Raising a lower bound one Pauli string at a time: 6 electrons in 4 orbitals of thiozone with its S1–S2–S3 angle at 80°

Thiozone (S₃, SMILES S=S=S, with its heavy atoms numbered from the left), with its S1–S2–S3 angle set to 80°. Bond lengths in Å: S1–S2, S2–S3 1.93. We keep 6 electrons in 4 localized RHF/6-31G* orbitals, and freeze the other 42. Filled in the mean field: 1 = sp(S2), 2 = π(S1–S2), 3 = π(S2–S3). Empty: 4 = π*(S1–S2–S3).

With 3 up and 3 down electrons there are 16 determinants, which fit in 4 qubits. Qubits 1 and 2 say which orbital has no up electron, as 00, 10, 01 or 11 for orbitals 1 to 4, and qubits 3 and 4 say which has no down electron. In Pauli strings, with rounded coefficients in millihartree and without its constant or any very small terms, H is defined as the average of this sum and its image under the exchange of qubits 1 ↔ 3 and 2 ↔ 4:
12 X1 + 244 Z1 − 12 X2 + 244 Z2 − 99 X1X2 − 12 X1Z2 − 99 Y1Y2 + 12 Z1X2 + 109 Z1Z2 + 26 X1X3 − 5 X1Z3 + 31 Z1Z3 − 9 X1X4 + 41 X1Z4 − 41 Z1X4 + 4 Z1Z4 + 26 X2X4 + 5 X2Z4 + 31 Z2Z4 − 31 X1X2X3 − 14 X1X2Z3 − 31 X1Z2X3 + 5 X1Z2Z3 − 2 Y1Y2X3 − 14 Y1Y2Z3 − 11 Z1X2X3 + 41 Z1X2Z3 + 24 Z1Z2X3 + 40 Z1Z2Z3 + 31 X1X2X4 − 14 X1X2Z4 − 11 X1Z2X4 − 41 X1Z2Z4 + 2 Y1Y2X4 − 14 Y1Y2Z4 − 31 Z1X2X4 − 5 Z1X2Z4 − 24 Z1Z2X4 + 40 Z1Z2Z4 + 18 X1X2X3X4 + 2 X1X2X3Z4 − 6 Y1Y2X3X4 − 2 X1X2Z3X4 − 18 X1X2Z3Z4 + 26 X1Z2X3Z4 + 31 Y1Y2X3Z4 − 9 X1Z2Z3X4 − 24 X1Z2Z3Z4 + 18 Y1Y2Y3Y4 − 31 Y1Y2Z3X4 − 18 Y1Y2Z3Z4 + 26 Z1X2Z3X4 + 24 Z1X2Z3Z4 + 26 Z1Z2Z3Z4

E₀ is the lowest eigenvalue of this H. Its energy is linear in the moments, the expectation values of Pauli strings. As H is real, we can take the state to be real, so that strings with an odd number of Y's have moment zero. We also average the state over the exchange, so that a string and its image have the same moment. Minimizing ⟨H⟩ over all values of the moments that meet a chosen set of necessary conditions is a semidefinite program, and gives a lower bound (the moment or sum-of-squares hierarchy, or bootstrap).

The conditions that we impose are:
- Box bounds: every moment is within ±1.
- The square O†O has ⟨O†O⟩ ≥ 0 for every real combination O of the operators in a chosen basis, so that their moment matrix ⟨A†B⟩ is positive semidefinite. The basis can hold 1 and any string, times i if it has an odd number of Y's. Products follow from X² = Y² = Z² = 1, XY = iZ, YZ = iX and ZX = iY. A moment enters the program when it first appears in H or in a condition, so a larger basis can bring new unknowns. So we test a candidate on the known part of its matrix, leaving out the operators whose products with it are new moments.

This H is small enough to diagonalize, so we do that first. To make a trial state, we take the main kets of the exact lowest state, and optimize and round their amplitudes. This trial state, which we don't normalize, gives an upper bound. Its kets give the qubits in order, with Z = 1 on 0 and Z = −1 on 1.
ψ = 100|1111⟩ − 27|1010⟩ − 27|0101⟩ − 18|0110⟩ − 18|1001⟩ + 5|1110⟩ − 5|1101⟩ + 5|1011⟩ − 5|0111⟩ − 3|0000⟩
Its energy is U ≈ −413.747, and its correlation energy, counted from its first ket, is 47. By the gap we mean U minus the lower bound, and by a gain or loss a rise or fall of the lower bound. We also use E₀ to judge our progress and decide when to stop.

We start with these operators in the basis:
Basis: 1, X1, Z1, X2, Z2, X3, Z3, X4, Z4
The bound is then −1292.

At each step we look for single operators or small groups that would rule out the current minimizer, and shortlist them, mainly by cheap estimates that use ψ. We try each candidate by solving again, and keep the one that raises the bound most per operator. Those that we show or work through are picked afterwards: the winner, and a sample that favours large gains and violations. Choices are made before rounding, and ties or very near ties are broken arbitrarily. Gains, losses and computed bounds follow from the rounded gaps, so a very small gain or loss shows as zero. Moments, matrix entries, weights and other diagnostics are each rounded from unrounded values, so they can disagree in the last digits, or show as zero when small. Numbers are computed in floating point unless they are called proved. Proved bounds are rounded outwards, and the windows between them come from the printed numbers, as do percentages. By the minimizer we mean the optimal moments, taken near their analytic centre if they aren't unique.

In tables, O combines the new operators, and perhaps some already in the basis, so that its square has a negative average at the minimizer.

Steps 1 to 3, showing only what we keep:
step | gap | add | O | ⟨O†O⟩ | in ψ | gain
1 | 878 | X1X2 | X3 − X4 − X1X2 | −2.9 | 2.7 | 135
2 | 743 | Y1Y2Z3 | Y1Y2Z3 − 0.7 Z3 − 0.7 Z4 − 0.9 | −3.4 | 1.4 | 139
3 | 604 | Z1Z2X3Z4 | Z1Z2X3Z4 − 0.9 Z1 − 0.9 | −1.8 | 1.2 | 117

The dual solution is a certificate: it writes ⟨H⟩ as the bound plus nonnegative terms, such as weighted squares. A term's slack is its value in ψ, so the slacks add up to the gap and show where the bound, or ψ, falls short. In a tight certificate, an operator's square can therefore have a large weight only if the operator nearly annihilates ψ. A certificate's split into squares isn't unique, so squares that we quote in different places can come from different splits.

Step 4. The gap is 487. We try 50 candidates, and show 7.
Terms with most slack, taking at most one from each block: the square of Z3 − 0.51 Y1Y2Z3 + 0.4 Z4 + 1.19 + … with weight 76 has 85; 26(1 + ⟨Z1Z2Z3Z4⟩) has 52; 41(1 + ⟨Z1X2Z3⟩) has 43.
(a) The minimizer has ⟨Z1X2Z3⟩ = −1 (0.05 in ψ; coefficient 41 in ⟨H⟩, counting every term with this moment), ⟨Z1X2Z3Z4⟩ = −1 (−0.09 in ψ; coefficient 24 in ⟨H⟩) and ⟨Z2⟩ = −0.73. For O = Z1Z3X4 + 0.9 Z2 + 0.9,
⟨O†O⟩ = 2.62 + 1.8⟨Z1X2Z3Z4⟩ + 1.8⟨Z1X2Z3⟩ + 1.62⟨Z2⟩ = 2.62 − 1.80 − 1.80 − 1.18 = −2.16, against 1.2 in ψ.
Adding Z1Z3X4 would constrain ⟨Z1X2Z3⟩, ⟨Z1X2Z3Z4⟩, ⟨Z1X2Z3X4⟩ and ⟨Y1Y2Z4⟩, whose box-bound terms have slack 43 + 22 + 15 + 14 = 94. It gains 88.
(b) The minimizer has ⟨Y1Y2X4⟩ = −1 (0.00 in ψ; coefficient 2 in ⟨H⟩), ⟨X1X2Z3X4⟩ = 1 (0.00 in ψ; coefficient −2 in ⟨H⟩) and ⟨Z1Z2Z3⟩ = −0.55. For O = Z3X4 − 0.9 X1X2 + 0.9 Y1Y2Z3,
⟨O†O⟩ = 2.62 − 1.8⟨X1X2Z3X4⟩ + 1.8⟨Y1Y2X4⟩ + 1.62⟨Z1Z2Z3⟩ = 2.62 − 1.80 − 1.80 − 0.89 = −1.87, against 1.3 in ψ.
Adding Z3X4 would constrain ⟨Z1X2Z3⟩, ⟨Z1X2X4⟩, ⟨Z1X2X3⟩, ⟨Z1X2Z4⟩ and 2 more, whose box-bound terms have slack 43 + 17 + 8 + 4 + 4 = 76. It gains 51.
Gains from other candidates: Y3Y4 → 84; Z3Z4 → 84; X1Z2X4 → 42; iY1Z3X4 → 43; X1X2Z3X4 → 65.
We keep Z1Z3X4. The new certificate has Z1Z3X4 in the square of X2 + 0.92 Z2 + 0.9 Z1Z3X4 + 1.58 + …, with weight 14, and its cross terms with Z1Z3X4 supply all of the coefficient 41 of ⟨Z1X2Z3⟩ in ⟨H⟩.

Step 5. The gap is 399. We try 50 candidates, and show 12.
(a) The minimizer has ⟨X1Z2Z3X4⟩ = 1 (−0.29 in ψ; coefficient −9 in ⟨H⟩), ⟨Z1X2X3⟩ = 1 (0.31 in ψ; coefficient −11 in ⟨H⟩) and ⟨Z2⟩ = −0.65. For O = X1Z2Z3X4 − 0.9 Z2 − 0.9,
⟨O†O⟩ = 2.62 − 1.8⟨Z1X2X3⟩ − 1.8⟨X1Z2Z3X4⟩ + 1.62⟨Z2⟩ = 2.62 − 1.80 − 1.80 − 1.05 = −2.03, against 1.3 in ψ.
Adding X1Z2Z3X4 would constrain ⟨Z1X2X4⟩, ⟨X1Z2Z3X4⟩, ⟨Z1X2X3⟩, ⟨X1Z2X4⟩ and ⟨Z1X2Z4⟩, whose box-bound terms have slack 17 + 12 + 8 + 8 + 4 = 49. It gains 45.
(b) The minimizer has ⟨Y1Y2⟩ = 0.83 (0.16 in ψ; coefficient −99 in ⟨H⟩), ⟨X1Z2⟩ = 0.73 (0.07 in ψ; coefficient −12 in ⟨H⟩), ⟨Y1Y2X3Z4⟩ = −0.51 (0.01 in ψ; coefficient 31 in ⟨H⟩) and ⟨X1Z2Z4⟩ = 0.39. For O = Z1Z2 + 0.8 X1X2 − 0.8 Z1Z2X3Z4 + 0.6 Z1,
⟨O†O⟩ = 2.64 − 1.6⟨Y1Y2⟩ − 1.6⟨X1Z2⟩ + 1.2⟨Z2⟩ + 1.28⟨Y1Y2X3Z4⟩ − 0.96⟨X1Z2Z4⟩ = 2.64 − 1.33 − 1.17 − 0.78 − 0.65 − 0.37 = −1.66, against 1.3 in ψ.
Adding Z1Z2 would constrain ⟨Z1Z2X4⟩ and ⟨Z1X2Z4⟩, whose box-bound terms have slack 22 + 4 = 26. It gains 76.
Gains from other candidates: Y1Y2 → 45; Z2X3 → 40; iX3Y4 → 64; Z3Z4 → 73; X2Y3Y4, iX1Y2Z3X4 and iY1Z2Y3Y4 → 88; X1X2Z3X4 → 69; Z1X2X3Z4 → 29; iZ1X2Y3Z4 → 20; Z1X2Z3Z4 → 25; Z1Z2Z3X4 → 58.
We keep Z1Z2. To see why Z1Z2 and Z1 go together, note that Z1Z2|1111⟩ = −Z1|1111⟩. So this ket of ψ is annihilated by Z1Z2 + Z1. Its square averages to 0.36 in ψ, against 1.0 for Z1Z2 alone. The new certificate has Z1Z2 in the square of Z1Z2 + 0.6 Z1 + 0.46 Z2 + 0.43 X1X2 + …, with weight 82, and its cross terms with Z1Z2 supply −71 of the coefficient −99 of ⟨Y1Y2⟩ in ⟨H⟩.

Step 6. The gap is 323. We try 50 candidates, and show 14.
(a) The minimizer has ⟨X1X2Z3Z4⟩ = 1 (−0.16 in ψ; coefficient −18 in ⟨H⟩), ⟨Y1Y2X3X4⟩ = 1 (0.22 in ψ; coefficient −6 in ⟨H⟩) and ⟨X1X2⟩ = 0.27. For O = Z1Z2X3X4 + 0.8 X1X2 − 0.8,
⟨O†O⟩ = 2.28 − 1.6⟨Y1Y2X3X4⟩ − 1.6⟨X1X2Z3Z4⟩ − 1.28⟨X1X2⟩ = 2.28 − 1.60 − 1.60 − 0.35 = −1.27, against 2.0 in ψ.
Adding Z1Z2X3X4 would constrain ⟨X1X2Z3Z4⟩ and ⟨Y1Y2X3X4⟩, whose box-bound terms have slack 21 + 5 = 26. It gains 34.
(b) The minimizer has ⟨Z1Z2Z3Z4⟩ = −1 (0.98 in ψ), ⟨Z2⟩ = −0.68 and ⟨Z1Z2Z3⟩ = −0.58. For O = Z1Z2 + Z3Z4 + 0.8 Z1,
⟨O†O⟩ = 2.64 + 2⟨Z1Z2Z3Z4⟩ + 1.6⟨Z2⟩ + 1.6⟨Z1Z2Z3⟩ = 2.64 − 2.00 − 1.09 − 0.93 = −1.38, against 2.0 in ψ.
Adding Z3Z4 would constrain ⟨Z1Z2Z3Z4⟩ and ⟨X1X2Z3Z4⟩, whose box-bound terms have slack 52 + 21 = 73. It gains 63.
Gains from other candidates: Y1Y2 → 54; X1X3 → 27; Z1Z2Z3 → 33; X1X2Z4 → 55; Z1Z2Z4 → 53; Z2Z3Z4 → 38; X1X2X3X4 → 31; X1Z2X3Z4 → 45; Y1Y2Z3Z4 → 58; iY1Z2X3Z4 → 35; iY1Z2Y3Y4 → 46; Z1Z2Y3Y4 → 46.
We keep Z3Z4. Note that Z3Z4|1111⟩ = −Z3|1111⟩. So this ket of ψ is annihilated by Z3Z4 + Z3. Its square averages to 0.36 in ψ, against 1.0 for Z3Z4 alone. The new certificate has Z3Z4 in the square of Z3Z4 + 0.93 Z3 + 0.54 Z4 + 0.72 + …, with weight 38.

Step 7. The gap is 259.6. We try 50 candidates, and show 13.
(a) The minimizer has ⟨Y1Y2Y3Y4⟩ = −1 (0.12 in ψ; coefficient 18 in ⟨H⟩), ⟨X1Z2X3Z4⟩ = −1 (−0.42 in ψ; coefficient 26 in ⟨H⟩) and ⟨Z1X2Z3X4⟩ = −0.77. For O = iY1Z2Y3Y4 + 0.9 X2 + 0.9 Z1Z3X4,
⟨O†O⟩ = 2.62 + 1.8⟨Y1Y2Y3Y4⟩ + 1.8⟨X1Z2X3Z4⟩ + 1.62⟨Z1X2Z3X4⟩ = 2.62 − 1.80 − 1.80 − 1.25 = −2.23, against 1.4 in ψ.
Adding iY1Z2Y3Y4 would bring in 4 new moments, and constrain ⟨Y1Y2Y3Y4⟩, ⟨X1Z2X3Z4⟩, ⟨Z1X2X3⟩ and ⟨Y1Y2X3⟩, whose box-bound terms have slack 20 + 15 + 8 + 2 = 45. It gains 46.1.
(b) The minimizer has ⟨X1X2X3Z4⟩ = −1 (0.00 in ψ; coefficient 2 in ⟨H⟩), ⟨X1Z2X4⟩ = 1 (0.31 in ψ; coefficient −11 in ⟨H⟩) and ⟨X1⟩ = 0.04. For O = X1X3Z4 + 0.6 X2 + 0.6 Z2 − 0.6 X1X2,
⟨O†O⟩ = 2.08 + 1.2⟨X1X2X3Z4⟩ + 1.2⟨X1Z2X3Z4⟩ − 1.2⟨X1Z2X4⟩ − 0.72⟨X1⟩ = 2.08 − 1.20 − 1.20 − 1.20 − 0.03 = −1.55, against 1.3 in ψ.
Adding X1X3Z4 would bring in the new moment ⟨Y1Z2Z3Y4⟩, and constrain ⟨X1Z2X3⟩, ⟨X1Z2X3Z4⟩, ⟨X1Z2X4⟩ and ⟨X1X2X3Z4⟩, whose box-bound terms have slack 17 + 15 + 8 + 2 = 42. It gains 55.5.
Gains from other candidates: iY1 and X1X2X3Z4 → 81.0; Y1Y2 → 31.3; iY1Z2 → 37.8; X2X4 → 28.1; X1X2Z4 → 7.3; X1Z3X4 → 45.5; X1X2Y3Y4 → 53.7; iX1Y2Y3Y4 → 26.3; X1Z2Z3X4 → 44.1; Y1Y2X3X4 → 37.7; Z1Z2Y3Y4 → 24.8.
We keep X1X3Z4.

Step 8. The gap is 204.1. We try 50 candidates, and show 10.
Terms with most slack: the square of X2 − 0.99 Z1Z2 + 0.73 Z1Z3X4 + 1.22 + … with weight 13 has 55; 18(1 + ⟨X1X2X3X4⟩) has 20.
The off-diagonal moments that lower the minimizer's energy most, relative to ψ, are ⟨Y1Y2⟩ = 0.51 (0.16 in ψ; coefficient −99 in ⟨H⟩), ⟨X1X2⟩ = 0.46 (0.16 in ψ; coefficient −99 in ⟨H⟩), ⟨X1X2X3X4⟩ = −1 (0.12 in ψ; coefficient 18 in ⟨H⟩) and ⟨Y1Y2Y3Y4⟩ = −1 (0.12 in ψ; coefficient 18 in ⟨H⟩).
add | O | ⟨O†O⟩ | in ψ | gain
X3X4 | X1X2 + X3X4 − 0.7 | −0.80 | 2.3 | 26.7
iX3Y4 | iX3Y4 − Y1Y2Z3 + 0.7 Z3 | −0.95 | 2.3 | 23.9
X2Y3Y4 | X2Y3Y4 − 0.9 X1X3Z4 + 0.9 | −1.9 | 1.9 | 23.0
X1X2Y3Y4 | X1X2Y3Y4 + 0.7 X1 − 0.7 X2 − 0.5 Z1Z2 | −2.0 | 2.2 | 62.8
iX1Y2X3X4 | iX1Y2X3X4 + 0.8 Z2 + 0.7 Z1 + 0.6 | −1.3 | 1.6 | 24.8
X1Z2X3Z4 | X1X2 − X1Z2X3Z4 + 0.8 Z1Z2 − 0.7 Z3 − 1.6 | −0.80 | 1.0 | 8.2
X1Z2Z3X4 | X1Z2Z3X4 − 0.9 Z2 − 0.9 | −2.2 | 1.3 | 33.0
iY1X2Y3Y4 | Z2 − iY1X2Y3Y4 + 0.8 X1X3Z4 | −1.5 | 1.5 | 24.2
iY1Y2X3Y4 | iY1Y2X3Y4 − 0.9 Z3 + 0.8 Y1Y2Z3 − 0.6 X4 | −1.6 | 2.5 | 31.6
iY1Z2Y3Y4 | X2 + iY1Z2Y3Y4 + 0.8 Z1Z3X4 | −1.5 | 1.5 | 32.9
We keep X1X2Y3Y4.

If a square averages to −v at the minimizer, forcing it up to zero should raise the bound by about kv²/2, where k is its stiffness. A new operator often gains more than that, since it allows other squares too. One extra solve gives the stiffness of every square: 1/k = gᵀ(∇²Φ)⁻¹g, where g is the gradient of that average with respect to the independent moments, and Φ = −μ Σ log det is the interior-point solver's barrier, summed over the blocks and scalar inequalities, at the central path's point with μ = gap/200. These estimates can be a poor guide, so we leave them out at steps where box bounds account for much of the gap.

Step 9. The gap is 141.3. We try 50 candidates, and show 12.
Terms with most slack: the square of X2 + 0.69 Z1Z3X4 − 0.66 Z3Z4 + 1.04 + … with weight 17 has 50; 9.0(1 − ⟨X1Z2Z3X4⟩) has 12.
(a) The minimizer has ⟨X1Z2Z3X4⟩ = 1 (−0.29 in ψ; coefficient −9 in ⟨H⟩), ⟨Z1X2X3⟩ = 1 (0.31 in ψ; coefficient −11 in ⟨H⟩) and ⟨Z2⟩ = −0.70. For O = iY1Z3X4 − 0.9 Z1 − 0.9 Z1Z2,
⟨O†O⟩ = 2.62 − 1.8⟨Z1X2X3⟩ − 1.8⟨X1Z2Z3X4⟩ + 1.62⟨Z2⟩ = 2.62 − 1.80 − 1.80 − 1.13 = −2.11, against 1.3 in ψ.
Adding iY1Z3X4 would bring in the new moments ⟨Y1Y4⟩, ⟨Y1X2Y3⟩ and ⟨Z1Y2Y3⟩, and give the enlarged matrix the lowest eigenvalue −1.4, whose eigenvector's square has stiffness 86, which suggests a gain of 84. It gains 24.1.
(b) The minimizer has ⟨X1X2Z3X4⟩ = 1 (0.00 in ψ; coefficient −2 in ⟨H⟩), ⟨Z1⟩ = −0.63 and ⟨X1Z2X4⟩ = 0.56. For O = iY1X2 + 0.8 X1X3Z4 − 0.6 X1X2 − 0.6 Z1Z3X4,
⟨O†O⟩ = 2.36 − 1.6⟨X1Z2Z3X4⟩ + 1.2⟨Z1⟩ − 1.2⟨X1X2Z3X4⟩ − 0.96⟨X1Z2X4⟩ = 2.36 − 1.60 − 0.76 − 1.20 − 0.54 = −1.74, against 1.5 in ψ.
Adding iY1X2 would give eigenvalue −1.1 and stiffness 38, so we expect 23. It gains 43.9.
Gains from other candidates: iY2 → 21.6; iX1Z2Y4 → 13.5; X1Z3X4 → 29.6; iY1X3Z4 → 11.7; iX2Y3X4 → 11.7; iX1Z2Y3Z4 → 13.1; X1Z2Z3X4 → 26.0; iY1Z2Z3X4 → 24.0; Z1X2X3Z4 → 24.3; Z1X2Z3X4 → 21.3.
We keep iY1X2. Note that iY1X2|1111⟩ = X1X2|1111⟩. So this ket of ψ is annihilated by iY1X2 − X1X2. Its square averages to 0.36 in ψ, against 1.0 for iY1X2 alone. The new certificate has iY1X2 in the square of X1X2 − 0.83 iY1X2 + 0.63 Z1 − 0.51 Z2 + …, with weight 39.

Step 10. The gap is 97.4. We try 50 candidates, and show 8.
Terms with most slack: the square of X2 + 0.8 Z1Z3X4 + 0.69 X4 − 0.65 Z3Z4 + … with weight 16 has 54.
(a) The minimizer has ⟨Z1X2X3⟩ = 1 (0.31 in ψ; coefficient −11 in ⟨H⟩) and ⟨Z2⟩ = −0.72. For O = X1Z3X4 − 0.7 Z4 − 1.2,
⟨O†O⟩ = 2.93 − 2.4⟨Z1X2X3⟩ + 1.68⟨Z2⟩ = 2.93 − 2.40 − 1.21 = −0.68, against 0.81 in ψ.
Adding X1Z3X4 would give eigenvalue −0.60 and stiffness 180, so we expect 32. It gains 20.4.
(b) The minimizer has ⟨X2X4⟩ = −0.70 (−0.42 in ψ; coefficient 26 in ⟨H⟩), ⟨Z1Z3⟩ = 0.18 (0.89 in ψ) and ⟨Z1X2Z3X4⟩ = −0.45. For O = X2 + 0.7 X2Z4 + 0.6 X4 + 0.3 Z1Z3X4,
⟨O†O⟩ = 1.94 + 1.4⟨Z2⟩ + 1.2⟨X2X4⟩ + 0.6⟨Z1X2Z3X4⟩ + 0.36⟨Z1Z3⟩ = 1.940 − 1.008 − 0.840 − 0.270 + 0.065 = −0.113, against 0.34 in ψ.
Adding X2Z4 would give eigenvalue −0.32 and stiffness 350, so we expect 18. It gains 14.9.
Gains from other candidates: iY1 → 14.7; X1Z3 → 12.8; X1X4 → 19.6; iX1Y4 → 8.1; X2Z3X4 → 15.8; X1X2Z3X4 → 22.3.
We keep X1X2Z3X4.

Step 11. The gap is 75.1. We try 50 candidates, and show 12.
(a) The minimizer has ⟨X2X4⟩ = −0.83 (−0.42 in ψ; coefficient 26 in ⟨H⟩), ⟨Z1Z3⟩ = 0.45 (0.89 in ψ), ⟨Z1X2Z3X4⟩ = −0.68 (−0.42 in ψ; coefficient 26 in ⟨H⟩), ⟨Z2⟩ = −0.72 and ⟨Z1Z2Z3⟩ = −0.39. For O = X2 + 0.8 Z1Z3X4 + 0.8 Z1Z2Z3X4 + 0.7 X4,
⟨O†O⟩ = 2.77 + 1.6⟨Z1X2Z3X4⟩ + 1.4⟨X2X4⟩ + 1.28⟨Z2⟩ + 1.12⟨Z1Z3⟩ + 1.12⟨Z1Z2Z3⟩ = 2.77 − 1.09 − 1.16 − 0.92 + 0.50 − 0.44 = −0.34, against 0.52 in ψ.
Adding Z1Z2Z3X4 would give eigenvalue −0.36 and stiffness 300, so we expect 19. It gains 14.5.
(b) For O = Z3 + 0.8 X2Z3X4 + 0.7 Z3Z4,
⟨O†O⟩ = 2.13 + 1.6⟨X2X4⟩ + 1.4⟨Z2⟩ = 2.13 − 1.33 − 1.01 = −0.21, against 0.30 in ψ.
Adding X2Z3X4 would give eigenvalue −0.48 and stiffness 120, so we expect 14. It gains 11.7.
Gains from other candidates: iY3 → 6.5; iY4 → 13.8; X1Z3, X2Z4 and Z1X2Z3 → 29.2; X1X4 → 11.8; X2X4 → 12.1; X2Z4 → 14.4; Z1X2Z3 → 4.0; Z1X2X4 → 13.9; X1Z3X4 → 7.2; iX1X2Z3Y4 → 6.5.
We keep Z1Z2Z3X4. Note that Z1Z2Z3X4|1111⟩ = −X4|1111⟩. So this ket of ψ is annihilated by Z1Z2Z3X4 + X4. Its square averages to 0.37 in ψ, against 1.0 for Z1Z2Z3X4 alone. The new certificate has Z1Z2Z3X4 in the square of Z1Z2Z3X4 + 0.96 X2 + 0.83 X4 + 0.69 + …, with weight 10, and its cross terms with Z1Z2Z3X4 supply 14 of the coefficient 24 of ⟨Z1X2Z3Z4⟩ in ⟨H⟩.

Step 12. The gap is 60.6. We try 50 candidates, and show 11.
Terms with most slack: the square of X2 − 0.98 Z1Z2 − 0.96 Z3Z4 + 0.73 Z1Z3X4 + … with weight 13 has 31.
(a) The minimizer has ⟨X2X4⟩ = −0.87 (−0.42 in ψ; coefficient 26 in ⟨H⟩), ⟨Z2⟩ = −0.69, ⟨X1X2Z3⟩ = −0.10 and ⟨Z1X2X3⟩ = 0.45. For O = X2 + 0.7 X4 + 0.6 X2Z4 − 0.3 X1X2Z3X4,
⟨O†O⟩ = 1.94 + 1.4⟨X2X4⟩ + 1.2⟨Z2⟩ − 0.6⟨Z1X2X3⟩ − 0.42⟨X1X2Z3⟩ = 1.94 − 1.22 − 0.83 − 0.27 + 0.04 = −0.34, against 0.17 in ψ.
Adding X2Z4 would bring in the new moment ⟨Z1Y2Z3Y4⟩, and give eigenvalue −0.31 and stiffness 470, so we expect 23. It gains 15.5.
(b) For O = Z3Z4 + 0.8 iX2Z3Y4 + 0.6 Z3,
⟨O†O⟩ = 2 + 1.6⟨X2X4⟩ + 1.2⟨Z2⟩ = 2.00 − 1.39 − 0.83 = −0.22, against 0.33 in ψ.
Adding iX2Z3Y4 would bring in 5 new moments, and give eigenvalue −0.27 and stiffness 140, so we expect 5.1. It gains 4.2.
Gains from other candidates: iZ1Y2 → 4.8; X1X3 and X1X2X3X4 → 14.4; X1X4 → 13.1; Z2X3 → 8.5; X2X4 → 8.3; Z1X2Z3 → 6.5; X1X2X4 → 6.5; Z1X3Z4 → 7.0; Y1Y2Z3X4 → 4.3.
We keep X2Z4. Note that X2Z4|1111⟩ = −X2|1111⟩. So this ket of ψ is annihilated by X2Z4 + X2. Its square averages to 0.36 in ψ, against 1.0 for X2Z4 alone. The new certificate has X2Z4 in the square of X2 + 0.87 X2Z4 − 0.81 Z1Z2 − 0.52 Z3Z4 + …, with weight 22.

Step 13. The gap is 45.1. We try 50 candidates, and show 6.
Terms with most slack: the square of Z1Z2 + 0.86 Z1 − 0.73 X2 − 0.65 X2Z4 + … with weight 23 has 22.
Off the diagonal, the energy is lowered most by ⟨X1X2⟩ = 0.33 (0.16 in ψ; coefficient −99 in ⟨H⟩), ⟨Y1Y2⟩ = 0.29 (0.16 in ψ; coefficient −99 in ⟨H⟩) and ⟨Y1Y2Z3Z4⟩ = 0.39 (−0.16 in ψ; coefficient −18 in ⟨H⟩).
add | lowest eigenvector of the enlarged matrix | eigenvalue −v | eigenvector's square in ψ | k | kv²/2 | gain
X1Z2 | 0.5 X1X3Z4 − 0.4 X1Z2 + 0.4 Z2 − 0.3 X1 + … | −0.16 | 0.11 | 160 | 2.0 | 5.2
iZ1Y2 | 0.5 X2 + 0.4 iZ1Y2 + 0.4 X2Z4 − 0.3 Z1Z2Z3X4 + … | −0.13 | 0.14 | 350 | 3.0 | 4.6
X1Z3 | 0.5 X1Z3 + 0.3 Z3Z4 − 0.3 X2Z4 + 0.3 Z4 + … | −0.22 | 0.11 | 220 | 5.3 | 9.6
Z2X3Z4 | 0.5 Z2X3Z4 + 0.4 Z1Z2X3Z4 + 0.3 X1 − 0.4 + … | −0.34 | 0.10 | 170 | 10 | 11.8
X1X2X3X4 | 0.4 X1X2X3X4 − 0.4 X1X2 − 0.3 X4 + 0.3 Z3Z4 + … | −0.22 | 0.32 | 150 | 3.6 | 5.0
Z1Z2Z3Z4 | 0.5 Z1Z2Z3Z4 − 0.3 Z3Z4 + 0.3 X1X2 − 0.3 Z1Z2 + … | −0.34 | 0.53 | 30 | 1.7 | 4.9
We keep Z2X3Z4.

Step 14. The gap is 33.3. We try 50 candidates, and show 7.
Off the diagonal, the energy is lowered most by ⟨X1X2⟩ = 0.33 (0.16 in ψ; coefficient −99 in ⟨H⟩), ⟨Y1Y2⟩ = 0.30 (0.16 in ψ; coefficient −99 in ⟨H⟩), ⟨X1X2Z3Z4⟩ = 0.25 (−0.16 in ψ; coefficient −18 in ⟨H⟩) and ⟨X1X2X3⟩ = 0.20 (−0.01 in ψ; coefficient −31 in ⟨H⟩).
add | eigenvector | −v | in ψ | k | kv²/2 | gain
iY4 | 0.5 iY4 − 0.4 X1X3Z4 + 0.3 X2Z4 − 0.3 Z1Z2Z3X4 + … | −0.25 | 0.25 | 79 | 2.5 | 3.8
X1Z3 | 0.4 X1Z3 − 0.4 X2Z4 − 0.4 X2 + 0.3 X1X3Z4 + … | −0.15 | 0.14 | 260 | 2.9 | 5.9
Z1X2Z3 | 0.4 Z1X2Z3 + 0.4 X4 + 0.3 Z1Z3X4 + 0.3 X1X2 + … | −0.11 | 0.12 | 230 | 1.4 | 2.3
Z1Z2Z4 | 0.5 Z1Z2Z4 + 0.4 Z3 + 0.4 Z1Z2 + 0.4 Z3Z4 + … | −0.20 | 0.35 | 54 | 1.1 | 3.6
X2X3X4 | 0.4 X2X3X4 + 0.4 X3 − 0.4 X1X2 − 0.3 X2 + … | −0.17 | 0.26 | 210 | 3.0 | 5.2
X2X3Z4 | 0.5 X1X2 − 0.3 X2X3Z4 − 0.3 iY1X2 + 0.3 X2 + … | −0.10 | 0.12 | 610 | 3.1 | 4.5
X2Z3X4 | 0.5 X2Z3X4 + 0.4 Z3 + 0.3 Z3Z4 − 0.3 X1X2Y3Y4 + … | −0.20 | 0.083 | 280 | 5.6 | 5.1
We keep X1Z3.

Step 15. The gap is 27.37. We try 50 candidates, and show 8.
Terms with most slack: the square of X1X3Z4 − 0.78 Z1 + 0.73 iY1X2 − 0.7 X1X2 + … with weight 17 has 9.
add | eigenvector | −v | in ψ | k | kv²/2 | gain
X1Z2 | 0.5 X1Z2 − 0.3 X1Z3 − 0.3 Z2 − 0.3 X1X2Z3X4 + … | −0.14 | 0.064 | 130 | 1.3 | 2.62
Y1Y2 | 0.4 Y1Y2 + 0.4 X1X3Z4 + 0.3 Z1Z2 − 0.4 + … | −0.085 | 0.061 | 340 | 1.2 | 2.39
X2X4 | 0.5 X2X4 − 0.4 Z3 − 0.3 Z1 + 0.3 + … | −0.23 | 0.081 | 85 | 2.2 | 3.16
iZ3Y4, iZ2Z3Y4 | 0.5 iZ3Y4 + 0.4 iZ2Z3Y4 + 0.4 Z1Z2Z3X4 + 0.4 Z1Z3X4 + … | −0.24 | 0.043 | 70 | 2.0 | 3.39
iZ1Y2X4 | 0.4 iZ1Y2X4 + 0.4 Z3 − 0.4 Z2 + 0.4 Z3Z4 + … | −0.11 | 0.085 | 180 | 1.1 | 2.42
X2Z3X4 | 0.5 X2Z3X4 + 0.3 Z3 + 0.3 X1X2Z3X4 − 0.3 + … | −0.23 | 0.079 | 300 | 7.9 | 6.59
iY1X2Z3X4 | 0.4 iY1X2Z3X4 − 0.4 Z1Z3X4 − 0.3 X1X2Z3X4 − 0.3 Z1Z2Z3X4 + … | −0.095 | 0.062 | 420 | 1.9 | 3.09
Z1X2Z3X4 | 0.5 Z1X2Z3X4 − 0.4 Z1 − 0.3 Z3 − 0.3 Z1Z2 + … | −0.20 | 0.053 | 120 | 2.4 | 5.59
We keep X2Z3X4.

Step 16. The gap is 20.78. We try 50 candidates, and show 7.
Off the diagonal, the energy is lowered most by ⟨X1X2⟩ = 0.32 (0.16 in ψ; coefficient −99 in ⟨H⟩), ⟨Y1Y2⟩ = 0.28 (0.16 in ψ; coefficient −99 in ⟨H⟩), ⟨X1X2X3⟩ = 0.21 (−0.01 in ψ; coefficient −31 in ⟨H⟩) and ⟨X1X2Z3Z4⟩ = 0.21 (−0.16 in ψ; coefficient −18 in ⟨H⟩).
add | eigenvector | −v | in ψ | k | kv²/2 | gain
Z2Z4 | 0.5 Z2Z4 − 0.3 Z1Z2 − 0.3 Z3Z4 + 0.3 Z2 + … | −0.18 | 0.29 | 62 | 1.0 | 2.57
iY3X4 | 0.4 X2Z4 − 0.3 Z3 − 0.3 X1Z3 + 0.3 iY3X4 + … | −0.086 | 0.20 | 270 | 1.0 | 2.25
X1X3X4 | 0.5 X1 − 0.3 X1X3X4 + 0.3 X1Z3 + 0.5 + … | −0.067 | 0.15 | 420 | 0.94 | 1.85
Z1X3Z4 | 0.4 Z1X3Z4 − 0.4 Z1Z3X4 + 0.3 Z1Z2X3Z4 − 0.3 X2 + … | −0.10 | 0.057 | 96 | 0.48 | 0.66
X2X3Z4 | 0.6 X1X2 − 0.4 X2X3Z4 − 0.4 iY1X2 − 0.3 X1 + … | −0.13 | 0.092 | 490 | 4.1 | 5.59
X1X2X3Z4 | 0.4 X1X2X3Z4 − 0.4 X1X3Z4 − 0.3 Z4 + 0.3 X1X2Y3Y4 + … | −0.17 | 0.17 | 200 | 2.9 | 4.14
Y1Y2Z3X4 | 0.5 X1X2 − 0.4 iY1X2 + 0.3 X1X2Z3X4 + 0.3 Y1Y2Z3X4 + … | −0.056 | 0.039 | 680 | 1.1 | 1.84
We keep X2X3Z4. The new certificate has X2X3Z4 in the square of X1X2 − 0.89 iY1X2 − 0.42 X2X3Z4 + 0.42 Z1 + …, with weight 34, and its cross terms with X2X3Z4 supply −28 of the coefficient −31 of ⟨X1Z2X3⟩ in ⟨H⟩.

Step 17. The gap is 15.19. We try 50 candidates, and show 6.
Terms with most slack: the square of Z3Z4 − 0.9 X2Z4 + 0.79 Z1Z2 + 0.76 X1Z3 + … with weight 12 has 6.9.
add | eigenvector | −v | in ψ | k | kv²/2 | gain
iY2, iZ1Y2, iY1X2X3 | 0.4 X1X3Z4 + 0.4 iZ1Y2 + 0.4 iY2 + 0.3 iY1X2X3 + … | −0.14 | 0.082 | 250 | 2.5 | 4.76
Z2Z3 | 0.3 Z2Z3 − 0.3 X2 + 0.3 X1 − 0.3 + … | −0.044 | 0.11 | 800 | 0.77 | 1.09
X1Z3X4 | 0.4 X1Z3X4 + 0.4 X1 − 0.3 X1X2 + 0.3 Z2X3Z4 + … | −0.11 | 0.093 | 310 | 1.9 | 3.61
iZ1X3Y4 | 0.4 Z3 + 0.4 X2X3Z4 − 0.4 Z2 − 0.3 iZ1X3Y4 + … | −0.076 | 0.092 | 440 | 1.3 | 1.13
X1X2X3Z4 | 0.4 X1X2X3Z4 − 0.3 Z1Z2 − 0.3 Z3 − 0.3 X1Z3 + … | −0.13 | 0.12 | 130 | 1.1 | 3.51
iX1Z2Y3Z4 | 0.5 X1X3Z4 + 0.5 iX1Z2Y3Z4 + 0.5 Y1Y2Z3 − 0.4 iY1X2 + … | −0.21 | 0.065 | 48 | 1.1 | 0.69
We keep X1Z3X4. The new certificate has X1Z3X4 in the square of X1X2 − 0.65 X1 − 0.64 iY1X2 − 0.42 X1Z3X4 + …, with weight 21, and its cross terms with X1Z3X4 supply −18 of the coefficient −31 of ⟨Z1X2X4⟩ in ⟨H⟩.

Steps 18 to 25, showing only what we keep:
step | gap | add | O | ⟨O†O⟩ | in ψ | gain
18 | 11.58 | X1Z3Z4 | X2 − X1Z3 + 0.7 X4 + 0.7 X2Z4 − 0.7 X1Z3Z4 − 0.7 X1X2Z3X4 | −0.040 | 0.049 | 2.39
19 | 9.19 | Z2Y3Y4 | (no short one found with round coefficients and a sizeable violation) | – | – | 1.81
20 | 7.38 | X2Y3Y4 | (no short one found with round coefficients and a sizeable violation) | – | – | 1.53
21 | 5.85 | iY3Z4 | (no short one found with round coefficients and a sizeable violation) | – | – | 1.43
22 | 4.42 | iZ3Y4 | (no short one found with round coefficients and a sizeable violation) | – | – | 2.04
23 | 2.380 | X1Y3Y4 | (no short one found with round coefficients and a sizeable violation) | – | – | 1.220
24 | 1.160 | Z1X3Z4 | (no short one found with round coefficients and a sizeable violation) | – | – | 0.777
25 | 0.383 | X1Z4 | (no short one found with round coefficients and a sizeable violation) | – | – | 0.289

With 25 operators added, the bound is −413.841 and the gap is 0.094. We stop here, because little is left to gain in this way.

Putting every allowed operator into the basis would leave a gap of 0.021.

To see which of the first 18 choices still matter, we take each out of the final basis in turn:
operators | gain when added | loss if removed now
X1X2 | 135 | 4.63
Y1Y2Z3 | 139 | 0.034
Z1Z2X3Z4 | 117 | 1.496
Z1Z3X4 | 88 | 0.982
Z1Z2 | 76 | 51.9
Z3Z4 | 63 | 51.6
X1X3Z4 | 55.5 | 3.50
X1X2Y3Y4 | 62.8 | 3.72
iY1X2 | 43.9 | 3.17
X1X2Z3X4 | 22.3 | 2.684
Z1Z2Z3X4 | 14.5 | 0.613
X2Z4 | 15.5 | 1.181
Z2X3Z4 | 11.8 | 2.585
X1Z3 | 5.9 | 0.683
X2Z3X4 | 6.59 | 2.612
X2X3Z4 | 5.59 | 2.733
X1Z3X4 | 3.61 | 1.676
X1Z3Z4 | 2.39 | 0.472

The sum-of-squares certificate for the conditions that we chose, rounded to rational numbers and verified in exact arithmetic, proves E₀ ≥ −413.842. These are some of its main squares:
weight | operator | slack
44 | Z1 + 0.96 Z1Z2 + 0.74 X1X2 − 0.68 iY1X2 + … | 0.031
16 | X3 − 0.84 X4 + 0.76 iY3Z4 − 0.75 iZ3Y4 + … | 0.014
15 | Z4 + 0.89 Z3Z4 + 0.84 Z2 + 1.27 + … | 0.021
12 | Z2X3Z4 + 0.69 Z1Z2X3Z4 − 0.63 Z1Z3X4 − 0.52 + … | 0.018
4.0 | X1Z3Z4 + 0.92 X1Z3 + 0.66 X1Z4 + 0.49 X1 + … | 0.004
1.1 | X1 + 0.92 X2 + 0.83 X2Z4 + 0.73 X4 + … | 0.006

With the trial state, we have proved −413.842 ≤ E₀ ≤ −413.747, a window of 0.095, or 0.20% of ψ's correlation energy. Our earlier diagonalization gave E₀ ≈ −413.768, so the lower bound is off by 0.074 and the upper by 0.021.